A ferromagnet with one antiferromagnetic bond on a graph of eight sites and eleven bonds

For spins ½, Dᵢⱼ = 1/4 − Sᵢ·Sⱼ projects a pair on its singlet. Up to which K is the polarized state, of energy 0, a ground state?
  (a) H = D₁₃ + 4D₁₄ + 3D₂₅ + 3D₃₆ + 4D₃₇ + 4D₄₅ + 4D₄₇ + D₅₈ + 3D₆₈ + 4D₇₈ − K·D₁₂
  (b) H = D₁₂ + 3D₁₃ + D₁₄ + D₂₅ + D₃₇ + D₄₅ + D₄₇ + D₅₈ + D₆₈ + D₇₈ − K·D₃₆
  (c) H = 4D₁₂ + D₁₃ + D₁₄ + 4D₂₅ + 4D₃₆ + D₃₇ + D₄₅ + 4D₄₇ + D₅₈ + 4D₆₈ − K·D₇₈
  (d) H = 3D₁₂ + D₁₃ + 3D₁₄ + 3D₃₆ + 3D₃₇ + 3D₄₅ + 2D₄₇ + D₅₈ + 3D₆₈ + 3D₇₈ − K·D₂₅

Bounds are rounded outwards (lower ones down, upper ones up).

(a) By the octopus inequality of Caputo, Liggett and Richthammer, a star of positive couplings obeys Σᵢ JᵢDₖᵢ ≥ Σ JᵢJⱼDᵢⱼ/ΣJ, summed over the pairs of its ends, just as a star of conductances equals a mesh. Remove sites 6, 3, 4, 7, 8 and 5 in turn:
  3D₃₆ + 3D₆₈ ≥ (3/2)D₃₈
  D₁₃ + 4D₃₇ + (3/2)D₃₈ ≥ (8/13)D₁₇ + (3/13)D₁₈ + (12/13)D₇₈, making (64/13)D₇₈
  4D₁₄ + 4D₄₅ + 4D₄₇ ≥ (4/3)D₁₅ + (4/3)D₁₇ + (4/3)D₅₇, making (76/39)D₁₇
  (76/39)D₁₇ + (4/3)D₅₇ + (64/13)D₇₈ ≥ (19/60)D₁₅ + (76/65)D₁₈ + (4/5)D₅₈, making (33/20)D₁₅, (7/5)D₁₈ and (9/5)D₅₈
  (7/5)D₁₈ + (9/5)D₅₈ ≥ (63/80)D₁₅, making (39/16)D₁₅
  (39/16)D₁₅ + 3D₂₅ ≥ (39/29)D₁₂
So H ≥ (39/29 − K)D₁₂, whatever the number of flipped spins.

One flipped spin with amplitudes cᵢ has 2⟨ψ|Dᵢⱼ|ψ⟩ = (cᵢ − cⱼ)². Take the network's voltages, in reverse order: c₁ = 29, c₂ = 0,
  c₅ = (16c₂ + 13c₁)/29 = 13
  c₈ = (9c₅ + 7c₁)/16 = 20
  c₇ = (48c₈ + 19c₁ + 13c₅)/80 = 21
  c₄ = (c₁ + c₅ + c₇)/3 = 21
  c₃ = (2c₁ + 8c₇ + 3c₈)/13 = 22
  c₆ = (c₃ + c₈)/2 = 21
Then 2⟨ψ|H|ψ⟩ = 7² + 4·8² + 3·13² + 3·1² + 4·1² + 4·8² + 7² + 3·1² + 4·1² − 29²K = 1131 − 841K. The threshold is exactly K = 39/29 ≈ 1.3448.

Subtracting the mean of c leaves this unchanged, and makes the squared norm 3217 − 147²/8 = 4127/8. At K = 2, then, the ground-state energy is at least 39/29 − 2 = −19/29 ≥ −0.6552 and at most (1131 − 1682)/(2·(4127/8)) = −2204/4127 ≤ −0.5340. Numerically (uncertified) it is −0.560.

(b) Remove sites 2, 1, 4, 5, 7 and 8 in turn:
  D₁₂ + D₂₅ ≥ (1/2)D₁₅
  3D₁₃ + D₁₄ + (1/2)D₁₅ ≥ (2/3)D₃₄ + (1/3)D₃₅ + (1/9)D₄₅, making (10/9)D₄₅
  (2/3)D₃₄ + (10/9)D₄₅ + D₄₇ ≥ (4/15)D₃₅ + (6/25)D₃₇ + (2/5)D₅₇, making (3/5)D₃₅ and (31/25)D₃₇
  (3/5)D₃₅ + (2/5)D₅₇ + D₅₈ ≥ (3/25)D₃₇ + (3/10)D₃₈ + (1/5)D₇₈, making (34/25)D₃₇ and (6/5)D₇₈
  (34/25)D₃₇ + (6/5)D₇₈ ≥ (51/80)D₃₈, making (15/16)D₃₈
  (15/16)D₃₈ + D₆₈ ≥ (15/31)D₃₆
So H ≥ (15/31 − K)D₃₆.

The voltages are c₃ = 62, c₆ = 0,
  c₈ = (16c₆ + 15c₃)/31 = 30
  c₇ = (17c₃ + 15c₈)/32 = 47
  c₅ = (5c₈ + 3c₃ + 2c₇)/10 = 43
  c₄ = (10c₅ + 9c₇ + 6c₃)/25 = 49
  c₁ = (6c₃ + 2c₄ + c₅)/9 = 57
  c₂ = (c₁ + c₅)/2 = 50
Then 2⟨ψ|H|ψ⟩ = 7² + 3·5² + 8² + 7² + 15² + 6² + 2² + 13² + 30² + 17² − 62²K = 1860 − 3844K. The threshold is exactly K = 15/31 ≈ 0.4839.

The squared norm becomes 16952 − 338²/8 = 5343/2. At K = 1, then, the ground-state energy is at least 15/31 − 1 = −16/31 ≥ −0.5162 and at most (1860 − 3844)/(2·(5343/2)) = −1984/5343 ≤ −0.3713. Numerically it is −0.394.

(c) Remove sites 2, 6, 1, 4, 3 and 5 in turn:
  4D₁₂ + 4D₂₅ ≥ 2D₁₅
  4D₃₆ + 4D₆₈ ≥ 2D₃₈
  D₁₃ + D₁₄ + 2D₁₅ ≥ (1/4)D₃₄ + (1/2)D₃₅ + (1/2)D₄₅, making (3/2)D₄₅
  (1/4)D₃₄ + (3/2)D₄₅ + 4D₄₇ ≥ (3/46)D₃₅ + (4/23)D₃₇ + (24/23)D₅₇, making (13/23)D₃₅ and (27/23)D₃₇
  (13/23)D₃₅ + (27/23)D₃₇ + 2D₃₈ ≥ (351/1978)D₅₇ + (13/43)D₅₈ + (27/43)D₇₈, making (105/86)D₅₇ and (56/43)D₅₈
  (105/86)D₅₇ + (56/43)D₅₈ ≥ (840/1333)D₇₈, making (39/31)D₇₈
So H ≥ (39/31 − K)D₇₈.

The voltages are c₇ = 31, c₈ = 0,
  c₅ = (16c₈ + 15c₇)/31 = 15
  c₃ = (27c₇ + 46c₈ + 13c₅)/86 = 12
  c₄ = (6c₅ + 16c₇ + c₃)/23 = 26
  c₁ = (c₃ + c₄ + 2c₅)/4 = 17
  c₆ = (c₃ + c₈)/2 = 6
  c₂ = (c₁ + c₅)/2 = 16
Then 2⟨ψ|H|ψ⟩ = 4·1² + 5² + 9² + 4·1² + 4·6² + 19² + 11² + 4·5² + 15² + 4·6² − 31²K = 1209 − 961K. The threshold is exactly K = 39/31 ≈ 1.2581.

The squared norm becomes 2587 − 123²/8 = 5567/8. At K = 2, then, the ground-state energy is at least 39/31 − 2 = −23/31 ≥ −0.7420 and at most (1209 − 1922)/(2·(5567/8)) = −2852/5567 ≤ −0.5123. Numerically it is −0.545.

(d) Remove sites 6, 1, 7, 3, 4 and 8 in turn:
  3D₃₆ + 3D₆₈ ≥ (3/2)D₃₈
  3D₁₂ + D₁₃ + 3D₁₄ ≥ (3/7)D₂₃ + (9/7)D₂₄ + (3/7)D₃₄
  3D₃₇ + 2D₄₇ + 3D₇₈ ≥ (3/4)D₃₄ + (9/8)D₃₈ + (3/4)D₄₈, making (33/28)D₃₄ and (21/8)D₃₈
  (3/7)D₂₃ + (33/28)D₃₄ + (21/8)D₃₈ ≥ (66/553)D₂₄ + (21/79)D₂₈ + (231/316)D₄₈, making (111/79)D₂₄ and (117/79)D₄₈
  (111/79)D₂₄ + 3D₄₅ + (117/79)D₄₈ ≥ (111/155)D₂₅ + (4329/12245)D₂₈ + (117/155)D₅₈, making (96/155)D₂₈ and (272/155)D₅₈
  (96/155)D₂₈ + (272/155)D₅₈ ≥ (1632/3565)D₂₅, making (27/23)D₂₅
So H ≥ (27/23 − K)D₂₅.

The voltages are c₂ = 23, c₅ = 0,
  c₈ = (17c₅ + 6c₂)/23 = 6
  c₄ = (79c₅ + 37c₂ + 39c₈)/155 = 7
  c₃ = (49c₈ + 8c₂ + 22c₄)/79 = 8
  c₇ = (3c₃ + 2c₄ + 3c₈)/8 = 7
  c₁ = (3c₂ + c₃ + 3c₄)/7 = 14
  c₆ = (c₃ + c₈)/2 = 7
Then 2⟨ψ|H|ψ⟩ = 3·9² + 6² + 3·7² + 3·1² + 3·1² + 3·7² + 6² + 3·1² + 3·1² − 23²K = 621 − 529K. The threshold is exactly K = 27/23 ≈ 1.1739.

The squared norm becomes 972 − 72²/8 = 324. At K = 2, then, the ground-state energy is at least 27/23 − 2 = −19/23 ≥ −0.8261 and at most (621 − 1058)/(2·324) = −437/648 ≤ −0.6743. Numerically it is −0.716.